The terms of spin 1 of g¹² with Coulomb repulsion on a sphere: a test of Hund's first rule by pair counting

Twelve electrons occupy the 18 states of one l = 4 shell, without spin–orbit coupling. With n_λ the number of pairs of orbital angular momentum λ,
H = 100 n₀ + 17 n₁ + 20 n₂ − 7 n₃ − n₄ − 17 n₅ − 6 n₆ − 18 n₇ + 20 n₈,
scaled and rounded from Coulomb repulsion on a sphere's surface, less its monopole part. Bound E, the lowest of the 238 terms of spin 1, and compare it with the term that Hund's rules pick.

Bounds are rounded outwards (lower ones down, upper ones up), the certificate's collected terms down, and the distance to Hund's term up. Gaps and percentages come from the printed numbers.

Hund's term ⁷M occurs once and contains the determinant with m = 4, …, −4 up and m = 4, 3, 2 down. That has n₀ = 1/3, n₁ = 4, n₂ = 5/3, n₃ = 28/3, n₄ = 3, n₅ = 599/39, n₆ = 13/3, n₇ = 290/13 and n₈ = 17/3, so E(⁷M) ≈ −508.97. Likewise m = 4, 3, 2, 1, 0, −1, −2 up and m = 4, 3, 2, 1, 0 down is a ³W state with n₀ = 1/3, n₁ = 3, n₂ = 5/3, n₃ = 743/99, n₄ ≈ 3.24, n₅ ≈ 13.38, n₆ = 184/33, n₇ ≈ 22.12 and n₈ = 358/39, so, from the unrounded numbers, E ≤ −413.5.

Minimizing ⟨H⟩ over mean n_λ ≥ 0, under conditions that every state obeys, bounds E from below. Of the 66 pairs, spin 1 makes Y = n₁ + n₃ + n₅ + n₇ = S(S + 1)/2 + 3·12·10/8 = 46 triplets. So E ≥ −948.0, at n₆ = 20 and n₇ = 46. The squares of the charge and spin multipoles of rank k ≤ 8 can't be negative: G_k = 12 + 2 Σ R_k n_λ ≥ 0 and G′_k = 36 + 2 (Σ_(λ odd) − 3 Σ_(λ even)) R_k n_λ ≥ 0, with the 6j symbol R_k = 9(−1)^λ{4 4 λ; 4 4 k}. The six holes form pairs too. In a channel of w = 2λ + 1 (singlet) or 3(2λ + 1) (triplet) states, reordering the operators counts h_λ = n_λ + w(1 − 2·12/18) ≥ 0 of them, so n₀ ≥ 1/3, n₁ ≥ 3, n₂ ≥ 5/3, n₃ ≥ 7, n₄ ≥ 3, n₅ ≥ 11, n₆ ≥ 13/3, n₇ ≥ 15 and n₈ ≥ 17/3. With v particles unpaired (the seniority), the quasi-spin Casimir gives n₀ = (12 − v)(8 − v)/36. The levels divide into 4 with v = 2, 46 with v = 4 and 188 with v = 6, so n₀ ≤ 5/3.

Each step imposes the violated condition that raises the bound most. Only the closest runners-up are named, and bounds come from the unrounded minima.
1. G₂ = 12 + (1540 n₀ + 1309 n₁ + 883 n₂ + 334 n₃ − 230 n₄ − 665 n₅ − 791 n₆ − 392 n₇ + 784 n₈)/770 is −32.0 there. Imposing G₂ ≥ 0 gives E ≥ −645.1, at n₃ ≈ 18.45, n₄ = 20 and n₇ ≈ 27.55. In its place, n₈ ≥ 17/3 would give −800.7, n₁ ≥ 3 would give −843.0 and n₃ ≥ 7 would give −871.0.
2. G₄ = 12 + (2002 n₀ + 1001 n₁ − 299 n₂ − 949 n₃ − 467 n₄ + 581 n₅ + 721 n₆ − 784 n₇ + 196 n₈)/1001 is −36.4 there. Imposing G₄ ≥ 0 gives E ≥ −514.4, at n₁ ≈ 1.09, n₃ ≈ 35.04, n₅ = 355/36 and n₆ = 20. In its place, n₅ ≥ 11 would give −588.6, G′₇ (which was −30) would give −599.5 and n₈ ≥ 17/3 would give −613.2.
3. Imposing n₀ ≥ 1/3 gives E ≥ −493.5, at n₀ = 1/3, n₁ = 5/8, n₃ ≈ 35.19, n₅ = 733/72 and n₆ = 59/3. In its place, n₈ ≥ 17/3 would give −499.3.
4. Imposing n₈ ≥ 17/3 gives E ≥ −478.1, at n₀ = 1/3, n₃ = 826/33, n₅ = 466/39, n₆ = 14, n₇ ≈ 9.02 and n₈ = 17/3. In its place, G₈ (which was −6.6) would give −483.8.
5. Imposing n₂ ≥ 5/3 gives E ≥ −472.8, at n₀ = 1/3, n₂ = 5/3, n₃ ≈ 21.49, n₅ ≈ 12.77, n₆ = 37/3, n₇ ≈ 11.74 and n₈ = 17/3. In its place, G′₄ (which was −23) would give −474.7.
6. G′₄ = 36 − (6006 n₀ − 1001 n₁ − 897 n₂ + 949 n₃ − 1401 n₄ − 581 n₅ + 2163 n₆ + 784 n₇ + 588 n₈)/1001 is −16.6 there. Imposing G′₄ ≥ 0 gives E ≥ −470.5, at n₀ = 1/3, n₂ = 5/3, n₃ ≈ 19.86, n₄ ≈ 3.51, n₅ ≈ 15.62, n₆ ≈ 8.83, n₇ ≈ 10.52 and n₈ = 17/3. In its place, n₄ ≥ 3 would give −470.8.
7. Imposing n₁ ≥ 3 gives E ≥ −468.5, at n₀ = 1/3, n₁ = 3, n₂ = 5/3, n₃ ≈ 10.95, n₄ ≈ 3.51, n₅ ≈ 10.62, n₆ ≈ 8.83, n₇ ≈ 21.43 and n₈ = 17/3. In its place, G₇ (which was −10) would give −468.9.
8. Imposing n₅ ≥ 11 gives E ≥ −468.1, at n₀ = 1/3, n₁ = 3, n₂ = 5/3, n₃ ≈ 10.73, n₄ ≈ 3.97, n₅ = 11, n₆ ≈ 8.36, n₇ ≈ 21.27 and n₈ = 17/3.
Now all 26 hold. For a certificate, subtract the conditions with rounded multipliers, collect terms, and give all 66 pairs the lowest coefficient:
H ≥ H − 12.244 G₂ − 3.3036 G₄ − 64.706 h₀ − 2.6877 h₈ − 2.7471 h₂ − 2.0603 h₁ − 0.83618 h₅ + 13.378 (Y − 46)
≥ −745.203 + 4.198 n₀ + 4.199 n₁ + 4.198 n₂ + 4.198 n₃ + 4.198 n₄ + 4.198 n₅ + 4.198 n₆ + 4.198 n₇ + 4.198 n₈
≥ −745.203 + 66·4.198 ≥ −468.2. The unrounded certificate, which isn't printed, proves the stronger −468.1.

The best S = 1 vector in 328 determinants, with n_λ ≈ 0.35, 3.33, 1.87, 8.11, 3.86, 13.47, 6.59, 21.09, 7.33, gives E ≤ −433.1. Its excess of 35.1 over −468.2 comes from the certificate's terms (multiplier times value in the unrounded state), led by 12.244·1.20 for G₂ (42%), 3.3036·3.46 for G₄ (33%), 2.6877·1.66 for h₈ (13%), 0.83618·2.47 for h₅ (6%) and 64.706·0.0170 for h₀ (3%). The linear program (6 ms) leaves a gap of 46% of 75.9, that vector's distance to ⁷M. For O cubic in the fermion operators, O†O + OO† ≥ 0 has no three-body part. These T1 and T2 conditions (0.2 s) raise the bound to −450.7 (gap 23%).
So 58.2 ≤ E − E(⁷M) ≤ 75.9, with the lower bound from the run with T1 and T2, whose own certificate isn't printed. The terms of spin 1 obey Hund's first rule, as is proved from step 3 on.

Lower and upper bounds on the lowest term of each spin, measured from ⁷M:
S | how many | linear program | + T1, T2 | at most
3 | 8 | −22.2 | −12.1 | 0.0
2 | 82 | 15.2 | 29.7 | 46.5
1 | 238 | 40.8 | 58.2 | 75.9
0 | 172 | 54.1 | 75.3 | 91.8
The ground state has S = 3, and a change of spin costs at least 29.7.